Bounds from closed walks for the mass-imbalanced Hubbard model on the honeycomb lattice at n = 1

Spin-½ electrons move on an infinite two-dimensional lattice with sites A and B in each cell. Each cell's bonds, with the far end's cell offset in brackets, are A–B, B–A(1,0), B–A(0,1). Each site has three bonds.

  H = Σ_bonds [−t↑ T↑_ij − t↓ T↓_ij] + Σ_sites U d_i,

with T↑_ij = c†_i↑ c_j↑ + h.c., T↓_ij = c†_i↓ c_j↓ + h.c., n_i = n_i↑ + n_i↓ and d_i = n_i↑ n_i↓. Here t↑ = 1, t↓ = 0.8 and U = 4. There is n = 1 electron per site, with any magnetization, and e is the ground-state energy per site. What do closed walks prove about e and ⟨d⟩?

Bounds are rounded outwards (lower ones down, upper ones up). Gaps come from the printed bounds, as does the percentage after “at least”, which is rounded down.

The Langer–Mattis bound. The lattice is bipartite, with A on one side and B on the other, so averaging over particle–hole conjugation makes every ⟨n_iσ⟩ = ½. Then b_iσ = (2n_i,−σ − 1)c_iσ has {b, b†} = 1 and ⟨{c, b†}⟩ = 0, so c and b obey Pauli's principle as two orbitals would. Since d = (c†b + b†c)/4 + n_σ/2, H is quadratic in them apart from U/4 per site, and a level ε of the spin-up hopping matrix gives the block [[ε, 5/9], [5/9, 0]] for spin up and 0.8 times that for spin down, with U shared in the ratio of the hoppings. Filling the negative levels gives
  e ≥ 1 − avg √(0.81ε² + 1),
where avg is the mean over that matrix's spectrum. The Fermi sea of the mean hopping in a staggered magnetic field ±Δ has ⟨d_i⟩ = ¼ − m_i², m_i being its staggered shift of ⟨n_i↑⟩. With |U|m² ≥ 2Δm − Δ²/|U|,
  e ≤ 1 + Δ²/4 − avg √(0.81ε² + Δ²).

At wave vector k the levels solve ε² − 3 − 2 cos k₁ − 2 cos k₂ − 2 cos(k₁ − k₂) = 0. Let w count the walks of j steps to each site. Then Σw², averaged over the start, is M_2j = avg ε^2j.
  From A (and likewise B), by j:
    1: 1 on B(−1,0), B(0,−1), B. Σw² = 3.
    2: 3 on A; 1 on A(−1,0), A(−1,1), A(0,−1), A(0,1), A(1,−1), A(1,0). Σw² = 15.
    3: 5 on B(−1,0), B(0,−1), B; 2 on B(−1,−1), B(−1,1), B(1,−1); 1 on B(−2,0), B(−2,1), B(0,−2), B(0,1), B(1,−2), B(1,0). Σw² = 93.
    4: 15 on A; 8 on A(−1,0), A(−1,1), A(0,−1), A(0,1), A(1,−1), A(1,0); 2 on A(−2,1), A(−1,−1), A(−1,2), A(1,−2), A(1,1), A(2,−1); 1 on A(−2,0), A(−2,2), A(0,−2), A(0,2), A(2,−2), A(2,0). Σw² = 639.
    5: 31 on 3 sites; 18 on 3 sites; 11 on 6 sites; 3 on 6 sites; 2 on 3 sites; 1 on 6 sites. Σw² = 4653.
    6: 93 on A; 60 on 6 sites; 24 on 6 sites; 15 on 6 sites; 3 on 12 sites; 1 on 6 sites. Σw² = 35169.
So M_2 = 3, M_4 = 15, M_6 = 93, M_8 = 639, M_10 = 4653 and M_12 = 35169.

In x = ε², the square root has negative even derivatives and positive odd ones. So Gauss's quadrature overestimates its mean, and Radau's, with an extra node at x = 0, underestimates it.
  One Gauss node, at M_2: e ≥ 1 − √(0.81 × 3 + 1) ≥ −0.8521.
  One Radau node, at M_4/M_2 = 5 with weight M_2²/M_4 = 0.6, and Δ = 1.5: 1 + 0.5625 − (0.4) × 1.5 − (0.6)√(0.81 × 5 + 2.25) gives e ≤ −0.5434.
More nodes are zeros of the orthogonal polynomials P_(j+1) = εP_j − a_j P_(j−1), with a_j = 3, 2, 3, 5/3, 44/15, 393/220. Each sum is of weight × square root, and its bound is certified from unrounded values.
  Gauss, to M_6: x² − 8x + 9 = 0 at 1.35425 and 6.64575; 0.68898 × 1.44808 + 0.31102 × 2.52647 ≈ 1.78348, so e ≥ −0.7835.
  Radau, to M_8, Δ = 1.47: 3x² − 29x + 52 = 0 at 2.37818 and 7.28849; 0.19231 × 1.47000 + 0.58792 × 2.02169 + 0.21977 × 2.83982 ≈ 2.09539, so e ≤ −0.5551.
  Gauss, to M_10: 5x³ − 63x² + 204x − 132 = 0 at 0.85976, 3.93308 and 7.80715; 0.49109 × 1.30246 + 0.36018 × 2.04592 + 0.14873 × 2.70625 ≈ 1.77903, so e ≥ −0.7791.
  Radau, to M_12, Δ = 1.46: 44x³ − 633x² + 2555x − 2524 = 0 at 1.46616, 4.84523 and 8.07498; 0.10381 × 1.46000 + 0.50615 × 1.82186 + 0.27609 × 2.46094 + 0.11395 × 2.94488 ≈ 2.08871, so e ≤ −0.5558.
Walks of 16 steps give −0.7785 ≤ e ≤ −0.5558, and of 24 or 32 steps give −0.7784 ≤ e ≤ −0.5558, in <0.1 s. By Radau's rule the lower formula is at most −0.7783.

Anderson's bound instead spreads one cell of H − μN over equivalent terms of an operator h on the sites A01 B01 A02 B10 A11 B11, numbered from 1, and takes its lowest level over all particle numbers. Sites are named by position, so B10 is site B of cell (1,0). The best weights, at μ = 2.07, round to
  h = −1.57(T↓_12 + T↓_23 + T↓_45 + T↓_56)/4 − 0.83 T↓_25 − 1.95(T↑_12 + T↑_23 + T↑_45 + T↑_56)/4 − 1.05 T↑_25 + 0.53(d_1 + d_3 + d_4 + d_6)/4 + 7.47(d_2 + d_5)/2 − 0.36(n_1 + n_3 + n_4 + n_6)/4 − 3.78(n_2 + n_5)/2.
With 0, 1, 2, … electrons the lowest levels are about 0.00, −3.10, −4.95, −5.34, −5.64, −5.70, −5.762, −5.748, −5.735, −5.48, −5.14, −3.33, −0.28. The proved minimum gives e ≥ [−5.7623 + 2.07 × 2]/2 ≥ −0.8112.
Below, U varies, and the best bounds' gap is relative to |upper bound|.
U | Langer–Mattis | cluster | upper bound | gap
1 | −1.1962 | −1.3256 | −1.1649 | 2.7%
2 | −1.0233 | −1.1251 | −0.9160 | 12%
4 | −0.7784 | −0.8112 | −0.5558 | 40%
8 | −0.5077 | −0.4531 | −0.2964 | 53%
16 | −0.2871 | −0.2198 | −0.1507 | 46%
The cluster is better at U = 8 and 16. At large U the two formulas tend to −4.86/|U| and −2.43/|U|.

At U = 4, a matrix-product state of bond dimension 120 on independent strips improves the upper bound to −0.5763, so at least 9% of the gap between the two 32-step bounds lies on the upper side. Thus −0.7784 ≤ e ≤ −0.5763. The lower bound comes from walks of 32 steps, by a separate certificate that is not shown. Since e is concave in U with slope ⟨d⟩, the chord to U = 8 gives ⟨d⟩ ≥ (−0.4531 + 0.5763)/4 ≥ 0.030, and that to U = 1 gives ⟨d⟩ ≤ (−0.5763 + 1.1962)/3 ≤ 0.207. Uncertified, the lower formula's slope is 0.097, and the best trial state has 0.105.